Relaxation rate of a facilitated spin chain

In equilibrium the sites of an infinite chain independently hold 0 or 1, with probabilities 1/5 and 4/5. Site i is redrawn at rate 1 if at least one of the sets {i − 1, i + 1}, {i − 1, i + 2} and {i + 1, i + 2} holds only 1's, and is frozen otherwise. Bound the generator's gap Δ.

All bounds are rounded outwards (lower ones down, upper ones up). The percentage width comes from the printed bounds, as does the percentage after “at least”, which is rounded down.

Minus the generator is H = Σhᵢ, where hᵢ = g(1 − average over site i), and the rate g depends on the context, which is written with a dot for that site. A site with 11 on its right is always mobile, so that string can spread to free any site, and only constants are invariant.

On 2 free sites (in parentheses) between fixed ones, the nonzero blocks of H are
0(00,01,10,11)11 (and 1 more with this spectrum): [[4,−4,0,0], [−1,5,0,−4], [0,0,4,−4], [0,−1,−1,2]]/5, characteristic polynomial x(x − 1)(5x² − 10x + 4), eigenvalues 0, (5 − √5)/5, 1, (5 + √5)/5
0(01,10,11)10 (and 1 more with this spectrum): [[4,0,−4], [0,4,−4], [−1,−1,2]]/5, eigenvalues 0, 4/5, 6/5
0(10,11)01 (and 1 more with this spectrum): [[4,−4], [−1,1]]/5, eigenvalues 0, 1
1(00,01,10,11)11: [[8,−4,−4,0], [−1,5,0,−4], [−1,0,5,−4], [0,−1,−1,2]]/5, eigenvalues 0, 1 (×2), 2

On 3 free sites, the slowest blocks of H are
0(000,001,010,011,100,101,110,111)11: [[4,−4,0,0,0,0,0,0], [−1,5,0,−4,0,0,0,0], [0,0,4,−4,0,0,0,0], [0,−1,−1,6,0,0,0,−4], [0,0,0,0,8,−4,−4,0], [0,0,0,0,−1,5,0,−4], [0,0,0,0,−1,0,5,−4], [0,0,0,−1,0,−1,−1,3]]/5, characteristic polynomial x(x − 1)²(625x⁵ − 3750x⁴ + 8375x³ − 8550x² + 3916x − 640), eigenvalues 0, 0.381, 0.623, 1 (×2), 1.21, …
0(001,010,011,100,101,110,111)10: [[4,0,−4,0,0,0,0], [0,4,−4,0,0,0,0], [−1,−1,6,0,0,0,−4], [0,0,0,4,0,−4,0], [0,0,0,0,4,0,−4], [0,0,0,−1,0,5,−4], [0,0,−1,0,−1,−1,3]]/5, characteristic polynomial x(5x − 4)(3125x⁵ − 16250x⁴ + 31875x³ − 29250x² + 12480x − 1984), eigenvalues 0, 0.433, 0.580, 4/5, 1.02, …
1(001,010,011,101,110,111)01: [[4,0,0,−4,0,0], [0,8,−4,0,−4,0], [0,−1,5,0,0,−4], [−1,0,0,5,0,−4], [0,−1,0,0,5,−4], [0,0,−1,−1,−1,3]]/5, characteristic polynomial x(x − 1)²(125x³ − 500x² + 595x − 192), eigenvalues 0, 0.521, 1 (×2), 1.46, 2.02

A short certificate, checked exactly, is M = 0.11{h₁,h₂} + 0.45{h₂,h₃} + 0.44{h₃,h₄} + 0.4{h₁,h₃} + 0.6{h₂,h₄} + {h₁,h₄} + ΣᵢΣ_P aᵢ(P) Pᵢ ≥ 0, where h = ΣP, with one projector P for each context:
context | a₁, a₂, a₃, a₄ | 1 − Σa
0·11 | 0.12, 0.3, 0.32, 0.19 | 0.07
1·01 | 0.27, 0.25, 0.19, 0.22 | 0.07
1·10 | 0.01, 0.3, 0.35, 0.27 | 0.07
1·11 | 0.01, 0.1, 0.4, 0.42 | 0.07
The anticommutators have total weight 1 at each distance up to 3, as in H², and farther terms commute and have products ≥ 0. So the translates of M add up to at most H² − 0.07H, and Δ ≥ 0.07.

Upper bounds. A test function Σₓe^(ikx)uₓ gives Δ ≤ f/S, its Dirichlet form over its variance, per site. Below, [w] is 1 where the string w occurs and 0 elsewhere. For u = [000000] at k = 0, f sums probability × rate × |change|² over one direction of each move that contributes: 00000(1→0)11 64/390625 × 1/5 × 1. S is the Fourier sum of the covariances at all distances, and both come from unrounded values. The best few distinct bounds from each length of string, with k the best multiple of π/2 or π/3 for each u:
u | mean | covariance at distance 0, 1, … | k | S | f | Δ ≤
[0] | 1/5 | 4/25 | 0 | 4/25 | 448/3125 | 112/125
[00] | 1/25 | 24/625, 4/625 | 0 | 32/625 | 128/3125 | 4/5
[01] | 4/25 | 84/625, −16/625 | π | 116/625 | 576/3125 | 144/145
[000] | 1/125 | 124/15625, 24/15625, 4/15625 | 0 | 36/3125 | 64/15625 | 16/45
[101] | 16/125 | 0.112, −256/15625, 64/15625 | π | 2384/15625 | 2176/15625 | 136/149
[0000] | 1/625 | 0.00160, 0.000317, 24/390625, 4/390625 | 0 | 928/390625 | 64/78125 | 10/29
[00000] | 1/3125 | 0.000320, 0.0000639, 0.0000127, 2.46×10⁻⁶, … | 0 | 0.000479 | 64/390625 | 0.343
[000000] | 1/15625 | 0.0000640, 0.0000128, 2.56×10⁻⁶, 5.08×10⁻⁷, … | 0 | 23424/244140625 | 64/1953125 | 125/366
Optimizing u on 2, 3, 7, 9 sites (2, 4, 64, 256 parameters, 0.3 s) gives Δ ≤ 0.755, 0.341, 0.216, 0.202 at k = 0.

Lower bounds. Let εₘ be the least nonzero level of m consecutive terms with the worst fixed boundary. Terms more than 2 apart commute, so their products are ≥ 0, and ‖h‖ ≤ 1. Squaring the block and adding its translates, as Knabe did, then gives Δ ≥ (mεₘ − 2²)/(m − 2), which no length below makes positive. More flexibly, a semidefinite program makes Σᵢⱼhᵢhⱼ/(m − |i − j|) − γΣhᵢ/m + Y⊗1 − 1⊗Y ≥ 0 on the block, where Y acts on the excited states of m − 1 terms, within each class of strings that they connect. Over all translates Y cancels and only distant products are missing, so H² ≥ γH and Δ ≥ γ.
m | largest matrix | εₘ ≥ | that boundary | unknowns in Y | γ | seconds
3 | 8 | 0.3807 | 0…11 | 26 | 0.0963 | 0.06
4 | 16 | 0.3012 | 0…11 | 133 | 0.160 | 0.1
5 | 32 | 0.2606 | 0…11 | 585 | 0.170 | 0.2
6 | 64 | 0.2370 | 0…11 | 2455 | 0.172 | 4
7 | 128 | 0.2222 | 0…11 | – | not run | 0.06
8 | 256 | 0.2122 | 0…11 | – | not run | 0.2

What mattered at m = 5. Each version of that inequality is limited by a worst block state (uncertified), whose products at distance 0, 1, … add up to about the best γ, in units of its energy. With Y = 0 it has 17, 32, 29, 13, 9% of its energy on successive terms, whereas Y forces equal shares.
version | % of its energy in the leading contexts | products by distance | γ
Y = 0 | 0·11: 80, 1·11: 16, 1·01: 3, 1·10: 1 | 1.000, −0.509, −0.534, 0.016, 0.001 | none
no products beyond distance 2 | 0·11: 84, 1·11: 9, 1·01: 5, 1·10: 2 | 1.000, −0.531, −0.347 | 0.121
full | 0·11: 89, 1·11: 6, 1·01: 4, 1·10: 1 | 1.000, −0.553, −0.296, 0.017, 0.003 | 0.170

So 0.172 ≤ Δ ≤ 0.202, a width of 15% of the upper bound. The level ε₈ exceeds Δ by at least 5.0%.